Whole electrons as constraints: AlCl⁺ as its bond stretches, (7e, 7o)

The bond length is set to r = 2.04, 4.1, 5.1 and 6.5 Å. At each point H is the Coulomb Hamiltonian of 7 electrons in the 7 active orbitals of a ²A₁ CASSCF/cc-pVDZ solution, with 11 inner orbitals (7 a₁, 2 b₁, 2 b₂) kept full. This finite model is defined by its integrals in double precision, and its lower bounds say nothing about the continuum.

The active orbitals are rotated to diagonalize their Löwdin population on one side of the bond, A (Al), assigned to A if that exceeds ½, and made natural within each side. At 6.5 Å, A has orbitals 1 and 2 of these (C2v labels), where outer means beyond the valence shells:
1 (a₁): Al 3sσ
2 (a₁): Al 3pσ
3 (b₁): Cl 3pπ
4 (b₂): Cl 3pπ
5 (a₁): Cl 3pσ
6 (b₁): outer Cl dπ
7 (b₂): outer Cl dπ

E(r) is H's lowest doublet eigenvalue, in millihartree (mEh) from −701.233 hartree, and the stretching energy is E(6.5 Å) − E(2.04 Å). Do the density-matrix lower bounds share out fractions of an electron, and what does it buy to forbid that?

Energy bounds are rounded outwards (lower ones down, upper ones up). The gaps and percentages that follow come from the printed numbers.

⟨H⟩ is linear in the one- and two-electron density matrices (the moments), so its minimum under conditions that every state obeys is a lower bound, here certified in interval arithmetic. The minimizing moments are called the optimum. With annihilators a, occupations n = a†a and their total N, ⟨B†B⟩ ≥ 0 for any linear combination B of monomials aa (D), a†a† (Q) or a†a (G). For aaa (T1) or a†aa (T2), the three-electron terms cancel in ⟨B†B + BB†⟩ ≥ 0. With S_z = S = 1/2, the sum rules are ⟨X(N↑ − 4)⟩ = ⟨X(N↓ − 3)⟩ = ⟨XS₊⟩ = 0 for X = 1 or a†a.

A count K, meaning a sum of occupations with integer coefficients, has integer eigenvalues, so ⟨(K − j)(K − j − 1)⟩ ≥ 0 for every whole j. This cut is linear in the moments. It says that if ⟨K⟩ has the fractional part f, then K's variance is at least f(1 − f), where G only asks for 0.

Full CI gives a numerically exact trial state Ψ, and a stretching energy of 69.724 mEh. Each lower bound below is followed by its gap to the trial energy, as a share of that. N_A counts the active electrons on A, and is listed by its mean and variance (rounded and uncertified).
r | E ≤ | N_A in Ψ | E ≥ by DQG | its N_A | E ≥ by DQG+T1+T2 | its N_A
2.04 Å | 0.445 | 1.039, 0.055 | −4.60 (7.2%) | 1.042, 0.057 | 0.356 (0.13%) | 1.039, 0.055
4.1 Å | 71.610 | 2.002, 0.003 | 68.92 (3.9%) | 2.005, 0.004 | 71.600 (0.014%) | 2.002, 0.003
5.1 Å | 70.759 | 2.000, 0.000 | 69.009 (2.5%) | 2.000, 0.000 | 70.750 (0.013%) | 2.000, 0.000
6.5 Å | 70.169 | 2.000, 0.000 | 68.705 (2.1%) | 2.000, 0.000 | 70.160 (0.013%) | 2.000, 0.000
At 6.5 Å neither optimum clearly breaks the cut for N_A, but other counts can still be too sharp. (A's number of orbitals is 2 at 6.5 Å but 1 at 2.04 Å, which shifts N_A between rows by itself.)

At 6.5 Å, Ψ has the leading weights |2022100⟩ 0.966, |0222100⟩ 0.028, |2011111⟩ 0.0024, |2002120⟩ 0.0017 (digits are occupations), and the mean occupations 1.94, 0.06, 1.99, 1.99, 1.00, 0.01, 0.01. The DQG optimum has 1.94, 0.06, 1.92, 1.92, 1.14, 0.01, 0.01. A search over coefficients 0 and ±1 now adds, at first one at a time, cuts that are violated by over 0.001 (n with no arrow counts both spins). Each line describes the optimum under the cuts above it, only the first few are shown, and a sum marked ≈ was taken before rounding. From DQG, each line's cut is the best of up to six tried.

From DQG, where E ≥ 68.705:
K = n₁ + n₂ + n₇↓ − n₅ − n₆↑ − n₇↑ has the mean 0.8560 and the variance 0.1186, below 0.8560×0.1440 = 0.1233 (in Ψ, 0.9969 and 0.0047). Imposing ⟨K(K − 1)⟩ ≥ 0 gives E ≥ 68.715, with 0.7% of the gap closed.
K = n₁↓ + n₂↓ + n₅↓ + n₆↑ + n₇↑ − n₃↑ − n₄↑ − n₆↓ − n₇↓ has the mean −0.8526 and the variance 0.1170, below 0.1474×0.8526 = 0.1257 (in Ψ, −0.9938 and 0.0137). Imposing ⟨K(K + 1)⟩ ≥ 0 gives E ≥ 68.759, with 3.7% of the gap closed so far.
K = n₁↑ + n₅↑ + n₇↓ − n₁↓ − n₃↓ − n₆↓ has the mean 0.0774 and the variance 0.0675, below 0.0774×0.9226 = 0.0714 (in Ψ, 0.0030 and 0.0034). Imposing ⟨K(K − 1)⟩ ≥ 0 gains next to nothing.
K = n₁↓ + n₂↑ + n₄↓ + n₅↓ + n₇↓ − n₁↑ − n₂↓ has the mean 1.0750 and the variance 0.0617, below 0.0750×0.9250 = 0.0694 (in Ψ, 1.0000 and 0.0002). Imposing ⟨(K − 1)(K − 2)⟩ ≥ 0 gives E ≥ 68.769, with 4.4% of the gap closed so far.

At 4.1 Å, the orbitals are 1 [Al 3sσ, a₁], 2 [Al 3pσ, a₁], 3 [Cl 3pπ, b₁], 4 [Cl 3pπ, b₂], 5 [Cl 3pσ, a₁], 6 [outer Cl dπ, b₁] and 7 [outer Cl dπ, b₂], with the first 2 on A. Ψ has the leading weights |2022100⟩ 0.963, |0222100⟩ 0.028, |2122000⟩ 0.0025, |2011111⟩ 0.0024, and the mean occupations 1.94, 0.06, 1.99, 1.99, 1.00, 0.01, 0.01. The DQG optimum has 1.94, 0.07, 1.80, 1.80, 1.37, 0.01, 0.01.

From DQG, where E ≥ 68.92:
K = n₅↓ + n₆↑ + n₇↑ − n₆↓ − n₇↓ has the mean 0.3771 and the variance 0.2268, below 0.3771×0.6229 = 0.2349 (in Ψ, 0.0007 and 0.0040). Imposing ⟨K(K − 1)⟩ ≥ 0 gives E ≥ 69.03, with 4.1% of the gap closed.
K = n₁↑ + n₂↑ + n₃↑ + n₄↑ + n₅↑ + n₆↓ + n₇↓ − n₁↓ − n₂↓ − n₅↓ − n₆↑ − n₇↑ has the mean 2.6547 and the variance 0.2171, below 0.6547×0.3453 = 0.2261 (in Ψ, 2.9937 and 0.0141). Imposing ⟨(K − 2)(K − 3)⟩ ≥ 0 gives E ≥ 69.05, with 4.8% of the gap closed so far.

The lower bounds after up to 77 such cuts each (at most 12 a round), with the share of each gap that the cut for N_A alone closes, and that all of them close (– if the search found none violated by over 0.001 at the start, or there was no gap):
r | DQG and cuts | N_A alone | all cuts | DQG+T1+T2 and cuts | N_A alone | all cuts
2.04 Å | −4.28 (6.8%) | – | 6.3% | 0.356 (0.13%) | – | –
4.1 Å | 69.30 (3.3%) | – | 14% | 71.600 (0.014%) | – | –
5.1 Å | 69.489 (1.8%) | – | 27% | 70.750 (0.013%) | – | –
6.5 Å | 69.147 (1.5%) | – | 30% | 70.160 (0.013%) | – | –

At 6.5 Å, DQG with cuts (15 s, the whole search included) is still looser than DQG+T1+T2 without (4.0 s). In this orbital space the stretching energy is at least 68.705 − 0.445 = 68.26 mEh by DQG, and at least 70.160 − 0.445 = 69.715 by DQG+T1+T2.